Borromean windows of AABC and its parts, in soft-core wells

Particles move in the three-dimensional continuum at zero total momentum, with H = Σkᵢpᵢ² + gΣxᵢⱼ v(rᵢⱼ), p = −i∇ and v(r) = 6 exp(−(r/0.4)²) − exp(−r²). Here k = ħ²/2m is 1 for A, 1 for B and 1/3 for C, and x is 0.8 for AA, 1 for AB, 0.47 for AC and 0.33 for BC. Like particles are bosons. For AAB, AAC, ABC and AABC, numbered as written, bound the critical g above which H has negative spectrum. Which can be bound while none of their parts is?

Bounds are rounded outwards (lower ones down, upper ones up), which can only narrow a proved window. The table's ratios come from the printed bounds, and are also rounded outwards.

Counting nodes at zero energy shows that p² + gv first binds at g₀ ∈ [4.928, 4.9281]. So a pair binds at g₀(kᵢ + kⱼ)/x, which is in [12.320, 12.321] for AA, [9.856, 9.857] for AB, [13.980, 13.981] for AC and [19.911, 19.912] for BC.
If the kinetic energy T is at least Σaᵢⱼpᵢⱼ², with each pᵢⱼ conjugate to rᵢⱼ, then H ≥ 0 for g ≤ g₀ min(a/x). The naive shares (kᵢ + kⱼ)/(number of bodies − 1) drop each pair's overall motion, and Hall and Post's (kᵢ + kⱼ)(mᵢ + mⱼ)/Σm do not. Better still, take a simplex with squared edges Dᵢⱼ, put (Dⱼₗ − Dᵢₗ)/2Dᵢⱼ of each spectator's pₗ into pᵢⱼ, match T whenever pᵢ = −pⱼ and the rest vanish, and tune D until a is nearly proportional to x. Shares and their equations are exact rationals, used unrounded, and decimals of a/x are rounded down. In the other direction, a trial state has negative energy above g = ⟨T⟩/⟨−Σxv⟩.

AAB. For AA and AB, the naive a/x = (5/4, 1) gives 4.928, and Hall and Post's (5/3, 4/3) gives 6.570. Edges D₁₂ = 23 and D₁₃ = 21 give p₁₂ = (p₁ − p₂)/2 and p₁₃ = (p₁ − p₃)/2 − (1/21)p₂. Matching needs
a₁₂ + 0.5998 a₁₃ ≈ 2
(1/4) a₁₂ + 1.2046 a₁₃ ≈ 2
so T ≈ 1.147 p₁₂² + 1.422 (p₁₃² + p₂₃²). Now a/x ≥ (1.433, 1.422), and nothing binds up to 7.007.

AAC. For AA and AC, the naive a/x = (5/4, 1.418) gives 6.160, and Hall and Post's (1, 2.269) gives only 4.928. Edges D₁₂ = 20 and D₁₃ = 17 give p₁₂ = (p₁ − p₂)/2 and p₁₃ = (p₁ − p₃)/2 − (3/34)p₂. Matching needs
a₁₂ + (200/289) a₁₃ = 2
(1/4) a₁₂ + (338/289) a₁₃ = 4/3
so T = (307/216) p₁₂² + (1445/1728) (p₁₃² + p₂₃²). Now a/x ≥ (1.776, 1.779), and nothing binds up to 8.752.

ABC. For AB, AC and BC, the naive a/x = (1, 1.418, 2.020) gives 4.928, and Hall and Post's (4/5, 2.269, 3.232) gives only 3.942. Edges D₁₂ = 36, D₁₃ = 38 and D₂₃ = 41 give p₁₂ = (p₁ − p₂)/2 + (1/24)p₃, p₁₃ = (p₁ − p₃)/2 + (5/76)p₂ and p₂₃ = (p₂ − p₃)/2 + (1/41)p₁. Matching needs
a₁₂ + 0.1885 a₁₃ + 0.2262 a₂₃ ≈ 2
0.2101 a₁₂ + a₁₃ + 0.2750 a₂₃ ≈ 1.333
0.2934 a₁₂ + 0.3201 a₁₃ + a₂₃ ≈ 1.333
so T ≈ 1.718 p₁₂² + 0.8163 p₁₃² + 0.5681 p₂₃². Now a/x ≥ (1.717, 1.736, 1.721), and nothing binds up to 8.461.

AABC. For AA, AB, AC and BC, the naive a/x = (5/6, 2/3, 0.9456, 1.346) gives 3.285, and Hall and Post's (5/6, 2/3, 1.891, 2.693) gives 3.285. Edges D₁₂ = 84, D₁₃ = 80, D₁₄ = 78 and D₃₄ = 80 give p₁₂ = (p₁ − p₂)/2, p₁₃ = (p₁ − p₃)/2 − (1/40)p₂ + (1/80)p₄, p₁₄ = (p₁ − p₄)/2 − (1/26)p₂ and p₃₄ = (p₃ − p₄)/2 − (1/80)(p₁ + p₂). Matching needs
a₁₂ + 0.5513 a₁₃ + 0.5799 a₁₄ ≈ 2
(1/4) a₁₂ + 1.2256 a₁₃ + 0.2515 a₁₄ + 0.2627 a₃₄ ≈ 2
(1/4) a₁₂ + 0.2391 a₁₃ + 1.2130 a₁₄ + 0.2377 a₃₄ ≈ 1.333
0.5253 a₁₃ + (1/2) a₁₄ + a₃₄ ≈ 1.333
so T ≈ 0.9913 p₁₂² + 1.226 (p₁₃² + p₂₃²) + 0.5745 (p₁₄² + p₂₄²) + 0.4023 p₃₄². Now a/x ≥ (1.239, 1.225, 1.222, 1.219), and nothing binds up to 6.007.

Sums of correlated Gaussians (their number and time in brackets) give upper bounds. A cluster also has negative spectrum once any part of it does, which gives the better upper bound 9.857 for ABC (from AB). The last column is the critical g relative to the g at which one of the cluster's pairs first binds, so it is at most 1.
cluster | critical g ≥ | ≤, small basis | ≤, large basis | ratio
AAB | 7.007 | 8.718 (8, 0.1 s) | 8.518 (32, 0.8 s) | [0.710, 0.865]
AAC | 8.752 | 10.905 (8, 0.1 s) | 10.673 (32, 0.6 s) | [0.710, 0.867]
ABC | 8.461 | 10.451 (8, 0.07 s) | 9.898 (32, 0.4 s) | [0.858, 1.000]
AABC | 6.007 | 8.086 (10, 0.2 s) | 7.894 (48, 3.8 s) | [0.609, 0.801]
AAB is bound with no bound part for 8.518 < g ≤ 9.856. AAC is bound with no bound part for 10.673 < g ≤ 12.320. For ABC no window below the pair's 9.856 is proved. AABC has negative spectrum before any pair does, but AAB is only excluded up to 7.007, so which of them binds first is undecided.